Lowest level of a hexomino with free and attractive walls

A · · B
C D E F

In the union of these 6 unit squares, a particle has the energy ∫|∇ψ|² + ∮αψ², so that ∂ψ/∂n + αψ = 0 on the boundary. Here α = −1 along the top of A; and α = 0 (free, or Neumann) on every other wall. Bound the lowest eigenvalue λ, in the continuum. Then bound the probabilities of some well-occupied squares.

Bounds, including those on probabilities, are rounded outwards (lower ones down, upper ones up). Gaps and the probabilities' ranges come from the printed bounds.

A constant ψ gives λ ≤ (−1×1)/6 = −1/6. Along a straight run of squares, the energy per unit probability is at least the lowest level of an interval with the same length and end coefficients.

direction | runs | length | α at the ends | level ≥
along x | A, B | 1 | 0, 0 | 0
along x | CDEF | 4 | 0, 0 | 0
along y | AC | 2 | −1, 0 | −1.067
along y | BF | 2 | 0, 0 | 0
along y | D, E | 1 | 0, 0 | 0

No square's two runs are cheaper than A's, so slicing gives λ ≥ −1.067.

From above, try a piecewise bilinear ψ with these corner values:

14 14  ·  0  0
 5  4  1  0  0
 3  2  1  0  0

Summed over A to F, ∫|∇ψ|² = (544 + 0 + 30 + 34 + 6 + 0)/6 = 307/3 and ∫ψ² = (3352 + 0 + 456 + 160 + 12 + 0)/36 = 995/9. The integral of ψ² is 196 where α = −1. So λ ≤ −843/995 ≤ −0.8472.

Hersch's method gives each shared edge its own number p, and adds p∫ψ² over that edge to the energy on one side and −p∫ψ² on the other, which changes nothing in total. Each square then separates into intervals with these Robin coefficients at their ends (α at walls), and λ is at least the lowest square's level. The table gives each interval's two coefficients and its ground state, with rounded constants and coordinates measured within the square, and adds up the exact levels, each rounded down.

square | x ends: ground state | y ends: ground state | level ≥
A | (0, 0): 1 | (1.12, −1): sinh(0.982y + 1.4) | −0.964
B | (0, 0): 1 | (−0.74, 0): cosh(0.982(1−y)) | −0.964
C | (0, 0.98): cos(0.854x) | (0, −1.12): cosh(1.30y) | 0.729 − 1.690 = −0.961
D | (−0.98, 0.99): sinh(0.978(1−x) + 2.6) | (0, 0): 1 | −0.958
E | (−0.99, 1.05): sinh(0.981(1−x) + 1.7) | (0, 0): 1 | −0.962
F | (−1.05, 0): cosh(1.24(1−x)) | (0, 0.74): cos(0.767y) | −1.541 + 0.588 = −0.953

Hence λ ≥ −0.964, set by A and B. Subdividing tightens this. Each row below uses the optimal p on its grid for the lower bound, and Rayleigh–Ritz with piecewise biquadratic functions for the upper one. Graded parts grow as 1:3:5:… from both ends.

parts per side | numbers p | functions | lower | upper | gap/(−upper) | time
1 | 5 | 39 | −0.964 | −0.940 | 2.6% | 6 ms
2 equal | 34 | 125 | −0.956 | −0.945 | 1.2% | 10 ms
4 graded | 164 | 441 | −0.9497 | −0.9468 | 0.31% | 30 ms
8 graded | 712 | 1649 | −0.94796 | −0.94722 | 0.078% | 80 ms
16 graded | 2960 | 6369 | −0.94747 | −0.94728 | 0.020% | 0.3 s

Add a potential ±v where the ground state has probability P. As a trial state it gives λ(±v) ≤ λ ± vP, so with λ ≤ −0.94728, Hersch's lower bounds on λ(+v) and λ(−v) confine P.

place | v | λ(+v) ≥ | λ(−v) ≥ | proved range of P | best trial state
A | 0.1 | −0.86341 | −1.03284 | 83.8% to 85.6% | 84.7%
C | 0.1 | −0.93626 | −0.95944 | 11.0% to 12.2% | 11.6%
D | 0.2 | −0.94161 | −0.95427 | 2.8% to 3.5% | 3.2%